Temple's bound as a function of the coupling for a quadratic-plus-quartic potential in two dimensions

(a) A particle in two dimensions has H = −∇² + V with V = 9r² + gP and P = r⁴ − 2r² (ħ²/2m = 1). E₀ is its lowest energy. Enclose E₀ by explicit functions of a small g ≥ 0.
(b) E₀ is its lowest energy with angular momentum ℓ = 1. The rest is as in (a).
(c) E₀ is its lowest energy with angular momentum ℓ = 3. The rest is as in (a).

Bounds are rounded outwards (lower ones down, upper ones up). Percentage gaps come from the rounded numbers as printed.

(a) The ground state has no node, so work among radial states. Here ∇²ψ = ψ″ + ψ′/r, with weight r.

At g = 0, φ = e^(−3r²/2) has energy 6 and the next level is 18. As
  P + 1 = r⁴ − 2r² + 1 = (r² − 1)² ≥ 0
the next level stays at or above 18 − g. Averaging over the normalized φ², ⟨rⁿ⁺²⟩/⟨rⁿ⟩ = (n + 2)/6, so ⟨r²⟩ = 1/3, ⟨r⁴⟩ = 2/9, ⟨r⁶⟩ = 2/9, ⟨r⁸⟩ = 8/27, ⟨r¹⁰⟩ = 40/81, ⟨r¹²⟩ = 80/81, ⟨r¹⁴⟩ = 560/243 and ⟨r¹⁶⟩ = 4480/729. Then
  ⟨P⟩ = ⟨r⁴ − 2r²⟩ = 2/9 − 2/3 = −4/9
  ⟨P²⟩ = ⟨r⁸ − 4r⁶ + 4r⁴⟩ = 8/27 − 8/9 + 8/9 = 8/27
so for g < 108/5, Temple's inequality puts E₀ between η = 6 − 4g/9 and η − (8/81)g²/(12 − 5g/9).

The state ψ = (1 + gh)φ with h = −r⁴/24 + r²/9 − 1/36 has ⟨h⟩ = 0 and cancels the first order, leaving (H − η)ψ = g²Rφ with R = (P + 4/9)h = −r⁸/24 + 7r⁶/36 − 29r⁴/108 + 17r²/162 − 1/81. Here
  ⟨h²⟩ = ⟨r⁸/576 − r⁶/108 + 19r⁴/1296 − r²/162 + 1/1296⟩ = 1/1944 − 1/486 + 19/5832 − 1/486 + 1/1296 = 5/11664
  ⟨R⟩ = ⟨−r⁸/24 + 7r⁶/36 − 29r⁴/108 + 17r²/162 − 1/81⟩ = −1/81 + 7/162 − 29/486 + 17/486 − 1/81 = −1/162
  ⟨hR⟩ = ⟨r¹²/576 − 11r¹⁰/864 + 11r⁸/324 − 77r⁶/1944 + 229r⁴/11664 − 25r²/5832 + 1/2916⟩ = 5/2916 − 55/8748 + 22/2187 − 77/8748 + 229/52488 − 25/17496 + 1/2916 = −1/26244
  ⟨R²⟩ = ⟨r¹⁶/576 − 7r¹⁴/432 + 13r¹²/216 − 55r¹⁰/486 + 443r⁸/3888 − 535r⁶/8748 + 463r⁴/26244 − 17r²/6561 + 1/6561⟩ = 70/6561 − 245/6561 + 130/2187 − 1100/19683 + 443/13122 − 535/39366 + 463/118098 − 17/19683 + 1/6561 = 31/118098
So the squared norm is N = 1 + 5g²/11664, and the form of H − η is q = −g²/162 − g³/26244. With Δ = 12 − 5g/9, Temple's inequality reads (Δq − g⁴⟨R²⟩)/(ΔN − q) ≤ E₀ − η ≤ q/N while ΔN > q, that is
  (−2g²/27 + 13g³/4374 − 19g⁴/78732)/(12 − 5g/9 + 11g²/972 − 7g³/34992) ≤ E₀ − η ≤ (−g²/162 − g³/26244)/(1 + 5g²/11664)
Both sides start with the second-order term −g²/162.

At three couplings, the last bounds on E₀ and their gap as a share of the second-order term are
g | lower | upper | numerical (uncertified) | size of that term | gap
2 | 5.08583 | 5.08616 | 5.08609 | 0.0247 | 1.3%
6 | 3.074 | 3.107 | 3.102 | 0.222 | 15%
11 | −0.12 | 0.36 | 0.32 | 0.747 | 64%

(b) Writing ψ = re^(iθ)f(r) makes f a radial function in 4 dimensions, with ∇²f = f″ + 3f′/r and weight r³.

At g = 0, φ = e^(−3r²/2) has energy 12 and the next level is 24. As
  P + 1 = r⁴ − 2r² + 1 = (r² − 1)² ≥ 0
the next level stays at or above 24 − g. Averaging over the normalized φ², ⟨rⁿ⁺²⟩/⟨rⁿ⟩ = (n + 4)/6, so ⟨r²⟩ = 2/3, ⟨r⁴⟩ = 2/3, ⟨r⁶⟩ = 8/9, ⟨r⁸⟩ = 40/27, ⟨r¹⁰⟩ = 80/27, ⟨r¹²⟩ = 560/81, ⟨r¹⁴⟩ = 4480/243 and ⟨r¹⁶⟩ = 4480/81. Then
  ⟨P⟩ = ⟨r⁴ − 2r²⟩ = 2/3 − 4/3 = −2/3
  ⟨P²⟩ = ⟨r⁸ − 4r⁶ + 4r⁴⟩ = 40/27 − 32/9 + 8/3 = 16/27
so for g < 36, Temple's inequality puts E₀ between η = 12 − 2g/3 and η − (4/27)g²/(12 − g/3).

The state f = (1 + gh)φ with h = −r⁴/24 + r²/12 − 1/36 has ⟨h⟩ = 0 and cancels the first order, leaving (H − η)f = g²Rφ with R = (P + 2/3)h = −r⁸/24 + r⁶/6 − 2r⁴/9 + r²/9 − 1/54. Here
  ⟨h²⟩ = ⟨r⁸/576 − r⁶/144 + r⁴/108 − r²/216 + 1/1296⟩ = 5/1944 − 1/162 + 1/162 − 1/324 + 1/1296 = 1/3888
  ⟨R⟩ = ⟨−r⁸/24 + r⁶/6 − 2r⁴/9 + r²/9 − 1/54⟩ = −5/81 + 4/27 − 4/27 + 2/27 − 1/54 = −1/162
  ⟨hR⟩ = ⟨r¹²/576 − r¹⁰/96 + 7r⁸/288 − r⁶/36 + 7r⁴/432 − r²/216 + 1/1944⟩ = 35/2916 − 5/162 + 35/972 − 2/81 + 7/648 − 1/324 + 1/1944 = 1/1458
  ⟨R²⟩ = ⟨r¹⁶/576 − r¹⁴/72 + 5r¹²/108 − r¹⁰/12 + 19r⁸/216 − r⁶/18 + 5r⁴/243 − r²/243 + 1/2916⟩ = 70/729 − 560/2187 + 700/2187 − 20/81 + 95/729 − 4/81 + 10/729 − 2/729 + 1/2916 = 47/8748
So the squared norm is N = 1 + g²/3888, and the form of H − η is q = g³/1458 − g²/162. With Δ = 12 − g/3, Temple's inequality reads (Δq − g⁴⟨R²⟩)/(ΔN − q) ≤ E₀ − η ≤ q/N while ΔN > q, that is
  (−2g²/27 + 5g³/486 − 49g⁴/8748)/(12 − g/3 + g²/108 − g³/1296) ≤ E₀ − η ≤ (g³/1458 − g²/162)/(1 + g²/3888)
Both sides start with the second-order term −g²/162.

At three couplings, the last bounds on E₀ and their gap as a share of the second-order term are
g | lower | upper | numerical (uncertified) | size of that term | gap
2/3 | 11.552926 | 11.553016 | 11.552985 | 0.00274 | 3.3%
2 | 10.6399 | 10.6475 | 10.6457 | 0.0247 | 31%
4 | 9.151 | 9.279 | 9.257 | 0.0988 | 130%

(c) Writing ψ = r³e^(3iθ)f(r) makes f a radial function in 8 dimensions, with ∇²f = f″ + 7f′/r and weight r⁷.

At g = 0, φ = e^(−3r²/2) has energy 24 and the next level is 36. As
  P + 1 = r⁴ − 2r² + 1 = (r² − 1)² ≥ 0
the next level stays at or above 36 − g. Averaging over the normalized φ², ⟨rⁿ⁺²⟩/⟨rⁿ⟩ = (n + 8)/6, so ⟨r²⟩ = 4/3, ⟨r⁴⟩ = 20/9, ⟨r⁶⟩ = 40/9, ⟨r⁸⟩ = 280/27, ⟨r¹⁰⟩ = 2240/81, ⟨r¹²⟩ = 2240/27, ⟨r¹⁴⟩ = 22400/81 and ⟨r¹⁶⟩ = 246400/243. Then
  ⟨P⟩ = ⟨r⁴ − 2r²⟩ = 20/9 − 8/3 = −4/9
  ⟨P²⟩ = ⟨r⁸ − 4r⁶ + 4r⁴⟩ = 280/27 − 160/9 + 80/9 = 40/27
so for g < 108/5, Temple's inequality puts E₀ between η = 24 − 4g/9 and η − (104/81)g²/(12 − 5g/9).

The state f = (1 + gh)φ with h = −r⁴/24 + r²/36 + 1/18 has ⟨h⟩ = 0 and cancels the first order, leaving (H − η)f = g²Rφ with R = (P + 4/9)h = −r⁸/24 + r⁶/9 − r⁴/54 − 8r²/81 + 2/81. Here
  ⟨h²⟩ = ⟨r⁸/576 − r⁶/432 − 5r⁴/1296 + r²/324 + 1/324⟩ = 35/1944 − 5/486 − 25/2916 + 1/243 + 1/324 = 37/5832
  ⟨R⟩ = ⟨−r⁸/24 + r⁶/9 − r⁴/54 − 8r²/81 + 2/81⟩ = −35/81 + 40/81 − 10/243 − 32/243 + 2/81 = −7/81
  ⟨hR⟩ = ⟨r¹²/576 − 5r¹⁰/864 + r⁸/648 + 19r⁶/1944 − 7r⁴/1458 − 7r²/1458 + 1/729⟩ = 35/243 − 350/2187 + 35/2187 + 95/2187 − 70/6561 − 14/2187 + 1/729 = 182/6561
  ⟨R²⟩ = ⟨r¹⁶/576 − r¹⁴/108 + r¹²/72 + r¹⁰/243 − 23r⁸/972 + 20r⁶/2187 + 58r⁴/6561 − 32r²/6561 + 4/6561⟩ = 3850/2187 − 5600/2187 + 280/243 + 2240/19683 − 1610/6561 + 800/19683 + 1160/59049 − 128/19683 + 4/6561 = 16232/59049
So the squared norm is N = 1 + 37g²/5832, and the form of H − η is q = 182g³/6561 − 7g²/81. With Δ = 12 − 5g/9, Temple's inequality reads (Δq − g⁴⟨R²⟩)/(ΔN − q) ≤ E₀ − η ≤ q/N while ΔN > q, that is
  (−28g²/27 + 833g³/2187 − 5714g⁴/19683)/(12 − 5g/9 + 79g²/486 − 547g³/17496) ≤ E₀ − η ≤ (182g³/6561 − 7g²/81)/(1 + 37g²/5832)
Both sides start with the second-order term −7g²/81.

The earlier formula gives the better lower bound at g = 2. At three couplings, the best bounds on E₀ and their gap as a share of the second-order term are
g | lower | upper | numerical (uncertified) | size of that term | gap
1/3 | 23.843002 | 23.843284 | 23.843154 | 0.00960 | 2.9%
1 | 23.4737 | 23.4973 | 23.4890 | 0.0864 | 27%
2 | 22.63 | 23.00 | 22.89 | 0.346 | 107%